A four-state model of the dipole moment μ_z of 1,8-naphthalimide, bounded by hand

1,8-Naphthalimide, C₁₂H₇NO₂, has the SMILES O=C1NC(=O)c2cccc3cccc1c23, whose order numbers its heavy atoms. It is held planar, with these (y, z) in Å and their images under y → −y: O1 (2.27, −2.84), C2 (1.26, −2.16), N3 (0, −2.77), C6 (−1.24, −0.68), C7 (−2.43, 0.02), C8 (−2.44, 1.43), C9 (−1.25, 2.13), C10 (0, 1.45), C15 (0, 0.02). Hydrogens lie on the outer bisectors, with N–H = 1.01 Å and C–H = 1.09 Å. Take the Coulomb Hamiltonian Ĥ of 8 of its 16 valence π electrons (94 electrons in all are frozen) in 8 orbitals: π₅² π₆² π₇² π₈² of Hartree–Fock (RHF) in 6-31G, and the lowest 4 of the 7 virtual π combinations closest to the STO-3G space. A is the dipole moment μ_z, Σqz over all charges q, about the centre of nuclear charge (in D).

Keep only the RHF determinant Φ and the normalized parts π₇ π₈ → π₉ π₁₀ of ĤΦ, π₈ → π₉ of AΦ and π₇² → π₁₀² of ĤΦ. In that order, rounding defines a finite model. With rows separated by semicolons, the energy above Φ's, in 0.01 Eh, is
H = [0, 6, 0, 6; 6, 65, 0, 2; 0, 0, 28, 0; 6, 2, 0, 66],
and A = 6.294 + 0.1B, with
B = [0, 0, 65, 0; 0, 33, 36, 0; 65, 36, 22, 0; 0, 0, 0, 22].
Enclose ⟨B⟩ in the lowest eigenvector ψ of H, whose eigenvalue is E₀. Bounds are rounded outwards.

The bounds on s² and 2sΔ, and the second proof's energy U, are rounded up before they are used. Widths and the percentage come from the printed numbers.

Without its first row and column, H has Gershgorin discs that start at 65 − 2 = 63, 28 and 66 − 2 = 64. By interlacing, its second eigenvalue is at least β = 28. The discs of B give −79 ≤ B ≤ 123. A trial vector with mean energy U and variance σ² is within an angle of ψ whose sine s obeys s² ≤ σ²/(σ² + (β − U)²). If B has mean b and variance Δ² in it, splitting ψ along and across it gives b − 2sΔ − s²(b + 79) ≤ ⟨B⟩ ≤ b + 2sΔ + s²(123 − b).

Φ itself has U = b = 0, σ² = 6² + 6² = 72 and Δ² = 65² = 4225. So s² ≤ 72/(72 + 28²) ≈ 0.0842, 2sΔ ≤ 37.8, and ⟨B⟩ lies in [−45, 49].

First-order perturbation theory gives (1, −6/65, 0/28, −6/66), and 20 times that rounds to v = (20, −2, 0, −2). Then v·v = 408, Hv = (−24, −14, 0, −16) and Bv = (0, −66, 1228, −44), so U = −420/408 ≈ −1.02941, σ² = 1028/408 − U² ≈ 1.4599, b = 220/408 ≈ 0.539 and Δ² = 1514276/408 − b² ≈ 3711. So s² ≤ 1.4599/(1.4599 + 29.029²) ≈ 0.00173, 2sΔ ≤ 5.07, and ⟨B⟩ lies in [−5, 6].

Correcting each entry but the first by its residual over H_ii − U gives (20, −2 + 16.1/66, 0/29, −2 + 18.1/67), and 5 times that rounds to v = (100, −9, 0, −9). Then v·v = 10162, Hv = (−108, −3, 0, −12) and Bv = (0, −297, 6176, −198), so U = −10665/10162 ≈ −1.0494981, σ² = 11817/10162 − U² ≈ 0.061415, b = 4455/10162 ≈ 0.438 and Δ² = 38270389/10162 − b² ≈ 3766. So s² ≤ 0.061415/(0.061415 + 29.049²) ≈ 7.28×10⁻⁵, 2sΔ ≤ 1.05, and ⟨B⟩ lies in [−0.7, 1.5].

A second proof needs no gap. If H + λB − L is positive, its mean in ψ gives λ⟨B⟩ ≥ L − E₀ ≥ L − U, with U = −1.04949 from the last v. Each L is just under the lowest eigenvalue of H + λB, found numerically, at the best of 12 round λ of each sign. For λ = 0.002 and L = −1.05008 that matrix is [1.05008, 6, 0.13, 6; 6, 66.11608, 0.072, 2; 0.13, 0.072, 29.09408, 0; 6, 2, 0, 67.09408]. Eliminating from the last row up, exactly but shown rounded, leaves [0.51352, 5.821147, 0.13; 5.821147, 66.056462, 0.072; 0.13, 0.072, 29.09408], then [0.512939, 5.820825; 5.820825, 66.056284], and finally 0.512939 − 5.820825²/66.056284 ≈ 1×10⁻⁵. All pivots are positive, so ⟨B⟩ ≥ (−1.05008 + 1.04949)/0.002 = −0.295.

For λ = −0.002 and L = −1.05174 that matrix is [1.05174, 6, −0.13, 6; 6, 65.98574, −0.072, 2; −0.13, −0.072, 29.00774, 0; 6, 2, 0, 67.00774]. Eliminating from the last row up, exactly but shown rounded, leaves [0.514489, 5.820916, −0.13; 5.820916, 65.926045, −0.072; −0.13, −0.072, 29.00774], then [0.513906, 5.820594; 5.820594, 65.925867], and finally 0.513906 − 5.820594²/65.925867 ≈ 6×10⁻⁶. All pivots are positive, so ⟨B⟩ ≤ (−1.05174 + 1.04949)/(−0.002) = 1.125.

The second proof's interval is 1.5 times narrower than the first proof's best. Together they put ⟨B⟩ in [−0.295, 1.125], and this model's ⟨A⟩ in [6.2645, 6.4065] D. Diagonalization (uncertified) gives E₀ = −1.05038, a second eigenvalue of 28.0 against β = 28, and ⟨B⟩ = 0.416, of whose size the width is 341%. With all ¹A₁ states of these orbitals, ⟨A⟩ would be 6.16; the bounds cover neither the truncation nor the rounding.